Li₃Be¹²⁺ as an even chain, lowest π state: a lower bound from the local energy of a combination of Slater functions

An electron moves around these fixed nuclei, with positions (x, y, z) in bohr:
  1: charge 4 at (0, 0, −1.56)
  2: charge 3 at (0, 0, −0.16)
  3: charge 3 at (0, 0, 1.24)
  4: charge 3 at (0, 0, 2.64)
E is the lowest level that is odd in x. In atomic units, without the constant repulsion between the nuclei, H = −∇²/2 + V, where V is the sum over the nuclei of −(charge)/(distance from the nucleus). The lowest such state is χ = x times a positive function, as it has no nodes beyond those that its symmetry forces. Since ∇²χ = 0, ∇²(χf) = χΔf, where Δf = ∇²f + 2∇χ·∇f/χ.
A variational calculation with many Gaussians gives E ≈ −6.426 (computed). The task is to prove a lower bound without a basis set.

Terms that are alike share a coefficient, and are written as sums:
  Σ is over all the nuclei
  Σ_A is over nucleus 1
  Σ_B is over nucleus 2
  Σ_C is over nucleus 3
  Σ_K is over the pair (1, 2), 1.4 apart
  Σ_L is over the pair (2, 3), 1.4 apart
  Σ_M is over the pair (3, 4), 1.4 apart
Inside a sum, a is the electron's distance from the first nucleus and b from the second. So |∇a| = 1 and Δa = 4/a, and c = ∇a·∇b is the cosine of the angle between the directions to the two nuclei. Also r² = x² + y² + z².

For a positive function P, which may have cusps but no kink across a surface, the local energy of φ = χP is
  W = Hφ/φ = V − ΔP/(2P).
For any state ψ of this symmetry, integration by parts gives ⟨ψ|H − W|ψ⟩ = ∫|∇ψ − ψ∇φ/φ|²/2 ≥ 0, so E ≥ inf W (Barta's inequality). If P is a linear combination of fixed functions, W ≥ a given bound is one linear constraint on the coefficients for each point, so the best bound comes from linear programs, and needs no integrals. Only a few constraints are active. Adding a multiple of f to P changes W at the rate ((V − W)f − Δf/2)/P. The sum of these rates, weighted by the active constraints' Lagrange multipliers, is the rate at which the best bound starts to change, so it gives the coefficient's sign. The exception is an f that outgrows P far away, as a negative coefficient would then make P negative. Limits are for ε → 0⁺. Where W diverges, the constraint is that its leading coefficient is not negative, and the rates are those of that coefficient. The rates use the printed coefficients. Multipliers and optimized values are only computed. The multipliers add up to 1, apart from those where W diverges, and negligible ones are left out. “Proved” means that P > 0 and W ≥ the bound were verified for all configurations by interval arithmetic on boxes, with 1/r as a coordinate far away, and with each pole bounded through its coefficient. Proved bounds are rounded down, and the gaps and their percentages come from the bounds and E as printed.

Far away, W tends to −k²/2 if P falls off as exp(−kr), so the bound can only approach E if k ≤ √(−2E) ≈ 3.58. Start with equal orbitals on all the nuclei, P = Σ(exp(−3.3a)). At a nucleus, W has a pole with coefficient 6.6/P minus the charge. For one nucleus of each kind:
  nucleus 1: P ≈ 1.010, coefficient 2.535
  nucleus 2: P ≈ 1.020, coefficient 3.471
  nucleus 3: P ≈ 1.020, coefficient 3.471
  nucleus 4: P ≈ 1.010, coefficient 3.535
No pole is negative, and E ≥ −8.34 is proved, which leaves a gap of 1.9 to the computed E. W is lowest at (0, 0, −0.9), 0.66 from nucleus 1, which is constraint (1).

Each new term comes from a scan of simple ones, with exponents and constants sized from the variational calculation. Every candidate in turn is added, with all the coefficients roughly optimized, and is set aside if that fails or makes them very large. One of the rest is picked by how close its bound comes to the computed E, with a penalty for a long formula. The other candidates shown are sampled afterwards, favouring those that gain, but leaving out any that beat it or nearly tie. Pairs of the candidates shown are tried too, though some may be skipped. A pair is kept only if it looks clearly better than those tried that include the term picked and have no tiny coefficient. The search also tries dropping a term that it added earlier. These tries are reported only when they are adopted.

Round 1. About 120 candidates are tried for a term βf, including these:
  f = Σ_B(exp(−3.3a)/(1 + a)), Δf = Σ_B((−13.2/(a(1 + a)) + 10.89/(1 + a) − 4/(a(1 + a)²) + 6.6/(1 + a)² + 2/(1 + a)³) exp(−3.3a)).
  f = Σ_L((a + b)² exp(−1.65a − 1.65b)), Δf = Σ_L((8(a + b)/a − 6.6(a + b)²/a + 8(a + b)/b − 6.6(a + b)²/b + 4(1 + c) − 13.2(1 + c)(a + b) + 5.445(1 + c)(a + b)²) exp(−1.65a − 1.65b)). It outgrows P far away, so β ≥ 0.
  f = Σ_A(a exp(−3.3a)), Δf = Σ_A((4/a − 19.8 + 10.89a) exp(−3.3a)). It outgrows P far away, so β ≥ 0.
  f = Σ_B(a exp(−10a)), Δf = Σ_B((4/a − 60 + 100a) exp(−10a)).
  f = Σ_L((a − b)² exp(−1.65a − 1.65b)), Δf = Σ_L((8(a − b)/a − 6.6(a − b)²/a − 8(a − b)/b − 6.6(a − b)²/b + 4(1 − c) + 5.445(1 + c)(a − b)²) exp(−1.65a − 1.65b)).
  f = Σ_B(a² exp(−10a)), Δf = Σ_B((10 − 80a + 100a²) exp(−10a)).
With all the coefficients optimized again:
  f | rate at (1) | best β | bound
  Σ_B(exp(−3.3a)/(1 + a)) | −0.31 | −0.63 | −8.23
  Σ_L((a + b)² exp(−1.65a − 1.65b)) | −0.69 | no gain (meaning under about 1% of what is left to gain)
  Σ_A(a exp(−3.3a)) | 0.34 | 1.3 | −8.16
  Σ_B(a exp(−10a)) | −0.039 | −7.1 | −8.03
  Σ_L((a − b)² exp(−1.65a − 1.65b)) | −0.082 | −2.3 | −8.25
  Σ_B(a² exp(−10a)) | −0.015 | −29 | −7.92
Keep Σ_B(a² exp(−10a)), so that P = Σ(exp(−3.3a)) + β Σ_B(a² exp(−10a)).
With β = −29, E ≥ −7.94 is proved, which leaves a gap of 1.5.
One more step was tried here, but is left out, as it gained little or was not proved.

Round 2. So far k = 3.3. Try other values in P = Σ(exp(−ka)) + β Σ_B(a² exp(−10a)), optimizing the coefficients for each:
  k = 2.5: −8.16
  k = 2.8: −7.98
  k = 3.1: −7.88
  k = 3.3: −7.92
  k = 3.5: −8.29
Keep k = 3.1, so that P = Σ(exp(−3.1a)) + β Σ_B(a² exp(−10a)).
With β = −27, E ≥ −7.9 is proved, which leaves a gap of 1.5.

Round 3. About 120 candidates are tried for a term γf, including these:
  f = r² exp(−3.1√(3 + r²)), Δf = (10 + 9.61r⁴/(3 + r²) + 3.1r⁴/((3 + r²)√(3 + r²)) − 27.9r²/√(3 + r²)) exp(−3.1√(3 + r²)). It outgrows P far away, so γ ≥ 0.
  f = Σ_A(exp(−3.1a)/(1 + a)), Δf = Σ_A((−12.4/(a(1 + a)) + 9.61/(1 + a) − 4/(a(1 + a)²) + 6.2/(1 + a)² + 2/(1 + a)³) exp(−3.1a)).
  f = Σ_K(exp(−1.55a − 1.55b)), Δf = Σ_K((−6.2/a − 6.2/b + 4.805(1 + c)) exp(−1.55a − 1.55b)).
  f = z² exp(−6√(1 + r²)), Δf = (2 + 36r²z²/(1 + r²) + 6r²z²/((1 + r²)√(1 + r²)) − 54z²/√(1 + r²)) exp(−6√(1 + r²)).
  f = Σ_L(exp(−3.1b)/(3 + a)), Δf = Σ_L((−12.4/(b(3 + a)) + 9.61/(3 + a) − 4/(a(3 + a)²) + 6.2c/(3 + a)² + 2/(3 + a)³) exp(−3.1b)).
With all the coefficients optimized again:
  f | best γ | bound
  r² exp(−3.1√(3 + r²)) | no gain
  Σ_A(exp(−3.1a)/(1 + a)) | −0.48 | −7.82
  Σ_K(exp(−1.55a − 1.55b)) | 0.11 | −7.66
  z² exp(−6√(1 + r²)) | 57 | −7.58
  Σ_L(exp(−3.1b)/(3 + a)) | −1.2 | −7.87
Keep z² exp(−6√(1 + r²)), so that P = Σ(exp(−3.1a)) + β Σ_B(a² exp(−10a)) + γz² exp(−6√(1 + r²)).
With γ = 60 and β = −26, E ≥ −7.6 is proved, which leaves a gap of 1.2.
At the optimum, the active constraints are:
  (1) (1.2, 0, 0.45), 1.3 from nucleus 2: multiplier 0.96
  (2) (0, 0, −0.9), 0.66 from nucleus 1: multiplier 0.03
  (3) (0, 0, 0.2), 0.36 from nucleus 2: multiplier 0.01

Round 4. About 120 candidates are tried for a term δf, including these:
  f = Σ_A(exp(−3.1a)/(1 + a)).
  f = Σ_L(exp(−1.55a − 1.55b)), Δf = Σ_L((−6.2/a − 6.2/b + 4.805(1 + c)) exp(−1.55a − 1.55b)).
  f = exp(−3.1√(1 + r²)), Δf = (9.61r²/(1 + r²) + 3.1r²/((1 + r²)√(1 + r²)) − 15.5/√(1 + r²)) exp(−3.1√(1 + r²)).
  f = Σ_C(a³ exp(−3.1a)), Δf = Σ_C((18a − 31a² + 9.61a³) exp(−3.1a)). It outgrows P far away, so δ ≥ 0.
With all the coefficients optimized again:
  f | rates at (1), (2), (3) | weighted sum | best δ | bound
  Σ_A(exp(−3.1a)/(1 + a)) | −0.019, −0.20, −0.050 | −0.025 | no gain
  Σ_L(exp(−1.55a − 1.55b)) | 0.57, −0.19, 1.8 | 0.56 | 0.66 | −7.43
  exp(−3.1√(1 + r²)) | 0.35, −0.11, 0.033 | 0.33 | 2.1 | −7.30
  Σ_C(a³ exp(−3.1a)) | 2.4, −0.23, −0.84 | 2.3 | 0.27 | −7.40
Keep exp(−3.1√(1 + r²)), so that P = Σ(exp(−3.1a)) + β Σ_B(a² exp(−10a)) + γz² exp(−6√(1 + r²)) + δ exp(−3.1√(1 + r²)).
With δ = 2, γ = 280 and β = −18, E ≥ −7.31 is proved, which leaves a gap of 0.88.

Round 5. About 120 candidates are tried for a term ηf, including these:
  f = Σ_K((a − b)² exp(−1.55a − 1.55b)), Δf = Σ_K((8(a − b)/a − 6.2(a − b)²/a − 8(a − b)/b − 6.2(a − b)²/b + 4(1 − c) + 4.805(1 + c)(a − b)²) exp(−1.55a − 1.55b)).
  f = Σ_L(exp(−1.55a − 1.55b)/(a + b)), Δf = Σ_L((−6.2/(a(a + b)) − 6.2/(b(a + b)) + 4.805(1 + c)/(a + b) − 4/(a(a + b)²) − 4/(b(a + b)²) + 6.2(1 + c)/(a + b)² + 4(1 + c)/(a + b)³) exp(−1.55a − 1.55b)).
  f = Σ_L(exp(−3.1b)/(1 + a)), Δf = Σ_L((−12.4/(b(1 + a)) + 9.61/(1 + a) − 4/(a(1 + a)²) + 6.2c/(1 + a)² + 2/(1 + a)³) exp(−3.1b)).
  f = Σ_K(exp(−3.1a)/(3 + b)), Δf = Σ_K((−12.4/(a(3 + b)) + 9.61/(3 + b) − 4/(b(3 + b)²) + 6.2c/(3 + b)² + 2/(3 + b)³) exp(−3.1a)).
  f = Σ_L(a exp(−3.1b)), Δf = Σ_L((4/a − 12.4a/b + 9.61a − 6.2c) exp(−3.1b)). It outgrows P far away, so η ≥ 0.
With all the coefficients optimized again:
  f | best η | bound
  Σ_K((a − b)² exp(−1.55a − 1.55b)) | −2.5 | −7.19
  Σ_L(exp(−1.55a − 1.55b)/(a + b)) | no gain
  Σ_L(exp(−3.1b)/(1 + a)) | −1.2 | −7.28
  Σ_K(exp(−3.1a)/(3 + b)) | 2.2 | −7.26
  Σ_L(a exp(−3.1b)) | no gain
Keep Σ_K((a − b)² exp(−1.55a − 1.55b)), so that P = Σ(exp(−3.1a)) + β Σ_B(a² exp(−10a)) + γz² exp(−6√(1 + r²)) + δ exp(−3.1√(1 + r²)) + η Σ_K((a − b)² exp(−1.55a − 1.55b)).
With η = −2, δ = 2, γ = 60 and β = −8, E ≥ −7.21 is proved, which leaves a gap of 0.78.

Round 6. The term Σ_B(a² exp(−10a)) now adds little, as the others alone can reach −7.19.
Drop it, so that P = Σ(exp(−3.1a)) + γz² exp(−6√(1 + r²)) + δ exp(−3.1√(1 + r²)) + η Σ_K((a − b)² exp(−1.55a − 1.55b)).
With η = −2, δ = 2 and γ = 80, E ≥ −7.21 is proved, which leaves a gap of 0.78.

Round 7. About 120 candidates are tried for a term βf, including these:
  f = Σ_C(a² exp(−10a)), Δf = Σ_C((10 − 80a + 100a²) exp(−10a)).
  f = Σ_M((a + b) exp(−1.55a − 1.55b)), Δf = Σ_M((4/a − 6.2(a + b)/a + 4/b − 6.2(a + b)/b − 6.2(1 + c) + 4.805(1 + c)(a + b)) exp(−1.55a − 1.55b)). It outgrows P far away, so β ≥ 0.
  f = Σ_C(exp(−3.1a)/(1 + a)), Δf = Σ_C((−12.4/(a(1 + a)) + 9.61/(1 + a) − 4/(a(1 + a)²) + 6.2/(1 + a)² + 2/(1 + a)³) exp(−3.1a)).
  f = z² exp(−3.1√(1 + r²))/(1 + r²), Δf = (2/(1 + r²) − 27.9z²/((1 + r²)√(1 + r²)) − 18z²/(1 + r²)² + 9.61r²z²/(1 + r²)² + 15.5r²z²/((1 + r²)²√(1 + r²)) + 8r²z²/(1 + r²)³) exp(−3.1√(1 + r²)).
  f = Σ_M(b² exp(−3.1a)), Δf = Σ_M((10 − 12.4b²/a + 9.61b² − 12.4bc) exp(−3.1a)). It outgrows P far away, so β ≥ 0.
  f = Σ_M(exp(−3.1b)/(1 + a)), Δf = Σ_M((−12.4/(b(1 + a)) + 9.61/(1 + a) − 4/(a(1 + a)²) + 6.2c/(1 + a)² + 2/(1 + a)³) exp(−3.1b)).
With all the coefficients optimized again:
  f | best β | bound
  Σ_C(a² exp(−10a)) | −23 | −7.07
  Σ_M((a + b) exp(−1.55a − 1.55b)) | 1.2 | −7.00
  Σ_C(exp(−3.1a)/(1 + a)) | −0.41 | −7.16
  z² exp(−3.1√(1 + r²))/(1 + r²) | no gain
  Σ_M(b² exp(−3.1a)) | no gain
  Σ_M(exp(−3.1b)/(1 + a)) | 0.18 | −7.17
Keep Σ_M((a + b) exp(−1.55a − 1.55b)), so that P = Σ(exp(−3.1a)) + γz² exp(−6√(1 + r²)) + δ exp(−3.1√(1 + r²)) + η Σ_K((a − b)² exp(−1.55a − 1.55b)) + β Σ_M((a + b) exp(−1.55a − 1.55b)).
With β = 1, η = −1.5, δ = 4 and γ = 180, E ≥ −7.02 is proved, which leaves a gap of 0.59.
At the optimum, the active constraints are:
  (1) (1.13, 0, 0.75), 1.2 from nucleus 3: multiplier 0.64
  (2) (0.68, 0, −1.28), 0.74 from nucleus 1: multiplier 0.34
  (3) (0.7, 0, 0), 0.72 from nucleus 2: multiplier 0.02

Round 8. About 120 candidates are tried for a term ζf, including these:
  f = Σ_L(a exp(−3.1b)).
  f = Σ_B(exp(−3.1a)/(3 + a)), Δf = Σ_B((−12.4/(a(3 + a)) + 9.61/(3 + a) − 4/(a(3 + a)²) + 6.2/(3 + a)² + 2/(3 + a)³) exp(−3.1a)).
  f = Σ_L((a − b)² exp(−1.55a − 1.55b)), Δf = Σ_L((8(a − b)/a − 6.2(a − b)²/a − 8(a − b)/b − 6.2(a − b)²/b + 4(1 − c) + 4.805(1 + c)(a − b)²) exp(−1.55a − 1.55b)).
  f = exp(−6√(1 + r²)), Δf = (36r²/(1 + r²) + 6r²/((1 + r²)√(1 + r²)) − 30/√(1 + r²)) exp(−6√(1 + r²)).
  f = Σ_K((a − b) exp(−3.1a)), Δf = Σ_K((4/a − 12.4(a − b)/a − 4/b + 6.2(c − 1) + 9.61(a − b)) exp(−3.1a)).
  f = Σ_M((a² − b²) exp(−6a)), Δf = Σ_M((−48a + 24b²/a + 36a² − 36b² + 24bc) exp(−6a)).
With all the coefficients optimized again:
  f | rates at (1), (2), (3) | weighted sum | best ζ | bound
  Σ_L(a exp(−3.1b)) | −0.061, −0.013, −0.27 | −0.049 | −0.14 | −6.99
  Σ_B(exp(−3.1a)/(3 + a)) | −0.047, −0.10, 0.15 | −0.061 | −0.81 | −6.96
  Σ_L((a − b)² exp(−1.55a − 1.55b)) | −0.20, −0.084, 0.16 | −0.15 | −1.4 | −6.87
  exp(−6√(1 + r²)) | −0.0024, −0.0016, 0.0099 | −0.0019 | −25 | −6.97
  Σ_K((a − b) exp(−3.1a)) | −0.011, 0.72, −0.027 | 0.24 | 0.33 | −6.94
  Σ_M((a² − b²) exp(−6a)) | 0.19, 0.00016, 0.054 | 0.12 | 0.16 | −6.98
Keep Σ_L((a − b)² exp(−1.55a − 1.55b)), so that P = Σ(exp(−3.1a)) + γz² exp(−6√(1 + r²)) + δ exp(−3.1√(1 + r²)) + η Σ_K((a − b)² exp(−1.55a − 1.55b)) + β Σ_M((a + b) exp(−1.55a − 1.55b)) + ζ Σ_L((a − b)² exp(−1.55a − 1.55b)).
With ζ = −1.3, β = 1, η = −1.1, δ = 2.5 and γ = 10, E ≥ −6.89 is proved, which leaves a gap of 0.46.

In all, P = Σ(exp(−3.1a)) + 10z² exp(−6√(1 + r²)) + 2.5 exp(−3.1√(1 + r²)) − 1.1 Σ_K((a − b)² exp(−1.55a − 1.55b)) + Σ_M((a + b) exp(−1.55a − 1.55b)) − 1.3 Σ_L((a − b)² exp(−1.55a − 1.55b))
gives E ≥ −6.89. The gap is 7.2% of the binding energy, −E.